Does a stack of two dielectric layers reflect at every angle up to 90°?

An infinite stack of period 1 has thicknesses d = 0.7 and 0.3 and permittivities ε = 8 and 4. Let ν be the period over the vacuum wavelength, and λ = (2πν)². Light that has angle θ in vacuum obeys −(p u′)′ = λ w u, with p = 1 and w = ε − sin²θ for TE waves, or p = 1/ε and w = 1 − sin²θ/ε for TM waves. The first gap runs from ν₁ to ν₂. Is any frequency in it for both polarizations and all θ ≤ 90°?

Bounds are rounded outwards (lower ones down, upper ones up). Percentages come from the printed numbers.

As θ grows w falls, so by min–max every edge rises, and only ν₂ at 0° and ν₁ at 90° matter. At 0° the two polarizations have the same bands, so start there with TE. The edges are the two lowest antiperiodic eigenvalues λⱼ = 1/xⱼ, and by Hadamard's theorem the period's transfer matrix has (2 + tr T)/4 = Π(1 − λxⱼ). A layer with r = d/p, m = wd and φ² = λrm multiplies (u, pu′) by [[cos φ, r sin φ/φ], [−λm sin φ/φ, cos φ]]. The running product T is a power series with exact rational coefficients, shown here cut short and rounded:

through layer | r | m | T₁₁ | T₁₂ | T₂₁ | T₂₂
1 | 0.7 | 5.6 | 1 − 1.96λ + 0.64027λ² | 0.7 − 0.45733λ | −5.6λ + 3.6587λ² | 1 − 1.96λ + 0.64027λ²
2 | 0.3 | 1.2 | 1 − 3.82λ + 2.1969λ² | 1 − 1.1893λ | −6.8λ + 7.0907λ² | 1 − 2.98λ + 1.5977λ²

The full, unrounded product has
(2 + tr T)/4 ≈ 1 − 1.7 λ + 0.9486333 λ² − 0.2108292 λ³ + 0.02507043 λ⁴ − 0.001854325 λ⁵ + …

The xⱼ are the Green's operator's eigenvalues, all positive, and Newton's identities give its traces sₙ = Σ xⱼⁿ:
s₁ = Σr Σm/4 = 1×6.8/4 = 1.7
s₂ ≈ 1.7 s₁ − 0.9486333 × 2 ≈ 0.9927334
s₃ ≈ 1.7 s₂ − 0.9486333 s₁ + 0.2108292 × 3 ≈ 0.7074578
s₄ ≈ 1.7 s₃ − 0.9486333 s₂ + 0.2108292 s₁ − 0.02507043 × 4 ≈ 0.5190662
s₅ ≈ 1.7 s₄ − 0.9486333 s₃ + 0.2108292 s₂ − 0.02507043 s₁ + 0.001854325 × 5 ≈ 0.3872436

Since x₁ ≤ s₁, ν₁ ≥ 0.122 (Lyapunov, Krein). The ratio sₙ/sₙ₋₁ bounds x₁ from below, being a weighted mean of the xⱼ. Likewise the roots of (s₃ − xs₂)(s₅ − xs₄) = (s₄ − xs₃)² are Ritz values, and bound x₁ and x₂ from below. From these s₂ to s₅, x² − 1.16316x + 0.306044 ≈ 0, so x₁ ≥ 0.76099 and x₂ ≥ 0.402. Each leaves less of s₅ for the other: x₁⁵ + x₂⁵ ≤ s₅, with x₂ ≤ x₁, gives x₁ ≤ 0.82264 and x₂ ≤ 0.668. The exact traces confirm all four. Without rounding, in terms of ν = 1/(2π√x), and ending at other traces, against a true gap of about 0.02840 (uncertified, from the roots of 2 + tr T):

last trace | ν₁ | ν₂ | share of the gap proved
1 | ≥ 0.122 | ≥ 0.172 | none
2 | [0.159, 0.209] | ≥ 0.189 | none
3 | [0.168, 0.189] | ≥ 0.189 | none
4 | [0.172, 0.186] | [0.191, 0.524] | 17.6%
5 | [0.1754, 0.1825] | [0.194, 0.251] | 40.5%
6 | [0.1780, 0.1795] | [0.2025, 0.2121] | 81.0%
7 | [0.17857, 0.17872] | [0.2062, 0.2077] | 96.8%
8 | [0.178629, 0.178644] | [0.20693, 0.20711] | 99.6%
9 | [0.1786349, 0.1786363] | [0.207018, 0.207042] | 99.9%

For TM at 90°:

through layer | r | m | T₁₁ | T₁₂ | T₂₁ | T₂₂
1 | 5.6 | 0.6125 | 1 − 1.715λ + 0.49020λ² | 5.6 − 3.2013λ | −0.6125λ + 0.35015λ² | 1 − 1.715λ + 0.49020λ²
2 | 1.2 | 0.225 | 1 − 2.585λ + 1.1780λ² | 6.8 − 6.0693λ | −0.8375λ + 0.82883λ² | 1 − 3.11λ + 1.5018λ²

The full, unrounded product has
(2 + tr T)/4 ≈ 1 − 1.42375 λ + 0.6699458 λ² − 0.1257616 λ³ + 0.01263647 λ⁴ − 0.0007898311 λ⁵ + …

s₁ = Σr Σm/4 = 6.8×0.8375/4 = 1.42375
s₂ ≈ 1.42375 s₁ − 0.6699458 × 2 ≈ 0.6871725
s₃ ≈ 1.42375 s₂ − 0.6699458 s₁ + 0.1257616 × 3 ≈ 0.4018113
s₄ ≈ 1.42375 s₃ − 0.6699458 s₂ + 0.1257616 s₁ − 0.01263647 × 4 ≈ 0.2402177
s₅ ≈ 1.42375 s₄ − 0.6699458 s₃ + 0.1257616 s₂ − 0.01263647 s₁ + 0.0007898311 × 5 ≈ 0.1451961

From these s₂ to s₅, x² − 0.898832x + 0.176001 ≈ 0, so x₁ ≥ 0.61057 and x₂ ≥ 0.288. Then x₁ ≤ 0.67795 and x₂ ≤ 0.571. The exact traces confirm all four. Without rounding, in terms of ν = 1/(2π√x), and ending at other traces, against a true gap of about 0.022918:

last trace | ν₁ | ν₂ | share of the gap proved
1 | ≥ 0.133 | ≥ 0.188 | none
2 | [0.174, 0.230] | ≥ 0.207 | none
3 | [0.185, 0.209] | ≥ 0.207 | none
4 | [0.190, 0.206] | [0.209, 0.648] | 13.1%
5 | [0.193, 0.204] | [0.210, 0.297] | 26.2%
6 | [0.1971, 0.2004] | [0.216, 0.231] | 68.1%
7 | [0.19851, 0.19892] | [0.2205, 0.2226] | 94.2%
8 | [0.198680, 0.198722] | [0.22147, 0.22174] | 99.3%
9 | [0.1986971, 0.1987012] | [0.221599, 0.221632] | 99.9%

So ν₁ at 90° lies in [0.1986971, 0.1987012] for TM, and nine traces likewise put it in [0.19124, 0.19126] for TE, against [0.207018, 0.207042] for ν₂ at 0°. Hence 0.1987012 < ν < 0.207018 is in the gap throughout, which is 29% of the gap proved at 0°.